Particular solutions in a convex hexagon

The vertices are A(0, 0), B(3, 0), C(9, 2), D(10, 4), E(4, 6) and F(0, 2), anticlockwise. Enclose the lowest eigenvalues of the continuum −∇² with hard walls.

Bounds are rounded outwards (lower ones down, upper ones up), and the relative error ε is rounded up.

In polar coordinates about a corner, with θ = 0 on the next side and continuous across the polygon, write [ν] = J_ν(0.809r) sin νθ. If ν is a multiple of 180°/angle, this vanishes on both adjacent sides. The sum u of the terms below solves −∇²u = 0.809²u exactly, and is fitted to be small on the walls. Every fit starts from an accurate finite-element estimate of the level.

corner | angle | terms | r, θ at (4.5, 3) | value there
A | 90° | 4.78[2] + 4.36[4] | 5.408, 33.7° | 2.170
B | 161.57° | 1.39[1.114] + 1.59[2.228] + 1.64[3.342] − 0.62[4.456] | 3.354, 45.0° | 1.335
C | 135° | −0.94[4/3] + 4.53[8/3] − 8.86[4] | 4.610, 104.0° | −3.909
D | 81.87° | 0.95[2.199] + 5.27[4.397] | 5.590, 28.7° | 1.468
E | 116.57° | 2.56[1.544] + 0.29[3.088] | 3.041, 54.5° | 1.338
F | 135° | 1.52[4/3] + 3.13[8/3] − 1.21[4] | 4.610, 102.5° | −1.403

side | u at its midpoint, corner by corner | proved bound on its size along the side
AB | −0.5878 − 0.3721 − 0.2325 + 1.1850 = −0.0074 | 0.0084
BC | 1.149 − 0.721 + 0.124 − 0.576 = −0.024 | 0.030
CD | −0.756 − 0.051 − 0.175 + 0.995 = 0.013 | 0.030
DE | −0.927 + 0.326 + 1.055 − 0.482 = −0.028 | 0.031
EF | 0.759 − 0.273 − 2.105 + 1.628 = 0.009 | 0.048
FA | 0.0892 + 0.2404 − 0.2770 − 0.0543 = −0.0017 | 0.020

On the disc of radius 2.35 about (4.5, 3), the angular mean of u is 0.999 J₀(0.809r), whose square integrates to 0.999²π×2.35²(J₀² + J₁²), with J₀ = 0.281 and J₁ = 0.581 at the rim. So ‖u‖ ≥ 2.68. Then ε = (wall maximum)√area/‖u‖ ≤ 0.048√37/2.68 ≤ 0.11, and Moler–Payne puts a level between 0.809²/(1 ± ε), in [0.589, 0.736]. It is λ₁, since finite elements prove λ₂ ≥ 1.15. Longer sums, with the wavenumber refitted, give:

terms | relative error ε | lower | upper | time
24 | 0.0052 | 0.6394 | 0.6462 | 0.3 s
32 | 0.00025 | 0.64266 | 0.64299 | 0.4 s
40 | 3.9×10⁻⁶ | 0.6428255 | 0.6428306 | 0.4 s
48 | 1.1×10⁻⁶ | 0.6428273 | 0.6428288 | 0.6 s

With one corner left out and all 40 terms placed at the others, ε is 0.017 without B (ν = 1.114), 0.013 without E (ν = 1.544), 0.0079 without F (ν = 4/3), 0.0070 without C (ν = 4/3), 0.00019 without D (ν = 2.199) and 9.5×10⁻⁶ without A (ν = 2).

Higher levels are enclosed in the same way, and numbered by finite-element bounds on their neighbours.

level | the one before ≤ | the next ≥ | ε, 48 terms | enclosure
2 | 0.643 | 1.67 | 3.7×10⁻⁶ | 1.1636109 to 1.1636196
3 | 1.17 | 2.07 | 1.7×10⁻⁵ | 1.698587 to 1.698646
4 | 1.70 | 2.43 | 3.8×10⁻⁶ | 2.109415 to 2.109432